A quantum dot of 21 unit cubes in two layers

Layer 1:
A B C ·
D E F G
H I J K

Layer 2:
L M N ·
O P Q ·
R S T U

Layers are stacked along z, with x to the right and y up the page. Bound the lowest eigenvalue λ of the continuum −∇² in the union of A to U, with ψ = 0 on its surface. How much does λ rise when one cube is removed?

Bounds, including those on each rise, are rounded outwards (lower ones down, upper ones up). Gaps and rises come from the printed bounds.

Enlarging the dot lowers λ, so the enclosing 4×3×2 box gives λ ≥ π²(1/16 + 1/9 + 1/4) ≥ 4.180. The ball of the same volume 21, with a radius just under 1.7115, lies lower too (Faber–Krahn), so λ ≥ π²/1.7115² ≥ 3.369. Along a wall-to-wall chord of length ℓ, the kinetic energy is at least π²/ℓ² per unit probability. Summed over the axis-parallel chords through a point, 1/ℓ² is 1/16 + 1/9 + 1/4 = 61/144 in D, E, F, H, I, J, R, S and T; 1/9 + 1/9 + 1/4 = 17/36 in A, B, C, L, M, N, O, P and Q; 1/16 + 1/4 + 1/4 = 9/16 in K; 1/16 + 1/4 + 1 = 21/16 in G and U. So λ ≥ 61π²/144 ≥ 4.180.

A plane section, which costs at least its own lowest level (certified separately), can replace two of the chords. Each cube then pays for its section and for the chord normal to it.

normal | sections and their lower bounds | a cheapest cube | λ ≥
x | ADHLOR, BEIMPS, CFJNQT 3.56; GKU 9.58 | D: 3.56 + π²/16 | 4.17
y | HIJKRSTU 3.08; DEFGOPQ 3.49; ABCLMN 3.56 | H: 3.08 + π²/9 | 4.17
z | ABCDEFGHIJK 1.94; LMNOPQRSTU 2.17 | A: 1.94 + π²/4 | 4.40

The inscribed 3×3×2 box ABCDEFHIJLMNOPQRST gives λ ≤ 17π²/36 ≤ 4.661. A better trial state mixes the normalized ground states of three boxes, each extended by zero: u₁ on ABCDEFHIJLMNOPQRST (3×3×2, level 4.661), u₂ on DEFGHIJK (4×2×1, level 12.96) and u₃ on HIJKRSTU (4×1×2, level 12.96). Where they overlap, (∫uᵢuⱼ, ∫∇uᵢ·∇uⱼ) is (0.433, 1.82) for u₁u₂; (0.319, 1.34) for u₁u₃; (0.360, 2.00) for u₂u₃. These are rounded to the safe side, and ψ = 50u₁ + u₂ + u₃ has ∫ψ² ≥ 2577.92 and ∫|∇ψ|² ≤ 11998.42, so λ ≤ 4.655.

Hersch's method gives each shared face its own number p, and adds p∫ψ² over that face to the energy on one side and −p∫ψ² on the other, which changes nothing in total. Each cube then separates into intervals with these Robin coefficients at their ends (∞ at walls), and λ is at least the lowest cube's level. The table gives each interval's two coefficients and its ground state, with rounded constants and coordinates measured within the cube, and adds up the exact levels, each rounded down.

cube | x ends: ground state | y | z | level ≥
A | (∞, −0.64): sin(1.00x) | (−0.61, ∞): sin(1.04(1−y)) | (∞, 0): sin(πz/2) | 1.005 + 1.082 + 2.467 = 4.554
B | (0.64, 0.47): cos(1.00x − 0.57) | (−0.62, ∞): sin(1.03(1−y)) | (∞, 0.01): sin(1.58z) | 1.009 + 1.057 + 2.487 = 4.553
C | (−0.47, ∞): sin(1.20(1−x)) | (−0.81, ∞): sin(0.741(1−y)) | (∞, 0.06): sin(1.61z) | 1.431 + 0.548 + 2.585 = 4.564
D | (∞, −0.65): sin(0.990x) | (0.61, 0.61): cos(1.05y − 0.53) | (∞, 0): sin(πz/2) | 0.979 + 1.105 + 2.467 = 4.551
E | (0.65, 0.46): cos(1.00x − 0.57) | (0.59, 0.62): cos(1.05y − 0.51) | (∞, −0.01): sin(1.56z) | 1.008 + 1.097 + 2.447 = 4.552
F | (−0.46, 2.79): sin(0.761(1−x) + 0.27) | (0.46, 0.81): cos(1.06y − 0.41) | (∞, 0.2): sin(1.69z) | 0.578 + 1.125 + 2.851 = 4.554
G | (−2.79, ∞): sinh(2.77(1−x)) | (−0.06, ∞): sin(1.53(1−y)) | (∞, ∞): sin(πz) | −7.663 + 2.345 + 9.869 = 4.551
H | (∞, −0.64): sin(1.00x) | (∞, −0.61): sin(1.04y) | (∞, 0): sin(πz/2) | 1.005 + 1.082 + 2.467 = 4.554
I | (0.64, 0.38): cos(0.963x − 0.59) | (∞, −0.59): sin(1.06y) | (∞, 0.01): sin(1.58z) | 0.926 + 1.133 + 2.487 = 4.546
J | (−0.38, 1.6): sin(0.657(1−x) + 0.39) | (∞, −0.46): sin(1.21y) | (∞, 0.1): sin(1.63z) | 0.431 + 1.455 + 2.663 = 4.549
K | (−1.6, ∞): sinh(1.43(1−x)) | (∞, 0.06): sin(1.61y) | (∞, 0.93): sin(2.01z) | −2.031 + 2.585 + 4.020 = 4.574
L | (∞, −0.65): sin(0.990x) | (−0.6, ∞): sin(1.05(1−y)) | (0, ∞): cos(πz/2) | 0.979 + 1.108 + 2.467 = 4.554
M | (0.65, 0.53): cos(1.03x − 0.56) | (−0.63, ∞): sin(1.02(1−y)) | (−0.01, ∞): sin(1.56(1−z)) | 1.070 + 1.031 + 2.447 = 4.548
N | (−0.53, ∞): sin(1.13(1−x)) | (−0.67, ∞): sin(0.963(1−y)) | (−0.06, ∞): sin(1.53(1−z)) | 1.284 + 0.927 + 2.345 = 4.556
O | (∞, −0.64): sin(1.00x) | (0.59, 0.6): cos(1.04y − 0.52) | (0, ∞): cos(πz/2) | 1.005 + 1.080 + 2.467 = 4.552
P | (0.64, 0.41): cos(0.977x − 0.58) | (0.59, 0.63): cos(1.05y − 0.51) | (0.01, ∞): sin(1.58(1−z)) | 0.954 + 1.105 + 2.487 = 4.546
Q | (−0.41, ∞): sin(1.26(1−x)) | (0.36, 0.67): cos(0.964y − 0.36) | (−0.2, ∞): sin(1.43(1−z)) | 1.575 + 0.930 + 2.050 = 4.555
R | (∞, −0.66): sin(0.976x) | (∞, −0.59): sin(1.06y) | (0, ∞): cos(πz/2) | 0.953 + 1.133 + 2.467 = 4.553
S | (0.66, 0.41): cos(0.985x − 0.59) | (∞, −0.59): sin(1.06y) | (−0.01, ∞): sin(1.56(1−z)) | 0.969 + 1.133 + 2.447 = 4.549
T | (−0.41, 2.39): sin(0.770(1−x) + 0.31) | (∞, −0.36): sin(1.30y) | (−0.1, ∞): sin(1.50(1−z)) | 0.592 + 1.692 + 2.263 = 4.547
U | (−2.39, ∞): sinh(2.35(1−x)) | (∞, ∞): sin(πy) | (−0.93, ∞): sin(0.455(1−z)) | −5.507 + 9.869 + 0.207 = 4.569

Hence λ ≥ 4.546, set by I and P, which beats the planes' 4.40. Subdividing tightens this. Each row below uses the optimal p on its grid for the lower bound, and Rayleigh–Ritz with piecewise triquadratic functions for the upper one. Graded parts grow as 1:3:5 from both ends.

parts per side | numbers p | functions | lower | upper | gap/upper | time
1 | 38 | 85 | 4.552 | 4.629 | 1.7% | 10 ms
2 equal | 404 | 979 | 4.569 | 4.600 | 0.67% | 60 ms
4 equal | 3632 | 9223 | 4.581 | 4.596 | 0.33% | 1.0 s
4 graded | 3632 | 9223 | 4.5852 | 4.5949 | 0.21% | 1.1 s
6 graded | 12708 | 32795 | 4.5892 | 4.5941 | 0.11% | 14 s

Removing a cube can only raise λ. The same method encloses the new level, here for seven of the cubes, favouring the well-occupied ones, beside the (uncertified) probability that each held before. Rises are measured from [4.5892, 4.5941].

removed | probability | lower | upper | rise
E | 18% | 8.15 | 8.43 | 77% to 84%
F | 7.2% | 5.601 | 5.647 | 21% to 24%
M | 5.6% | 5.463 | 5.521 | 18% to 21%
O | 5.5% | 5.408 | 5.470 | 17% to 20%
P | 18% | 8.03 | 8.29 | 74% to 81%
Q | 6.5% | 5.598 | 5.644 | 21% to 23%
S | 5.9% | 5.536 | 5.594 | 20% to 22%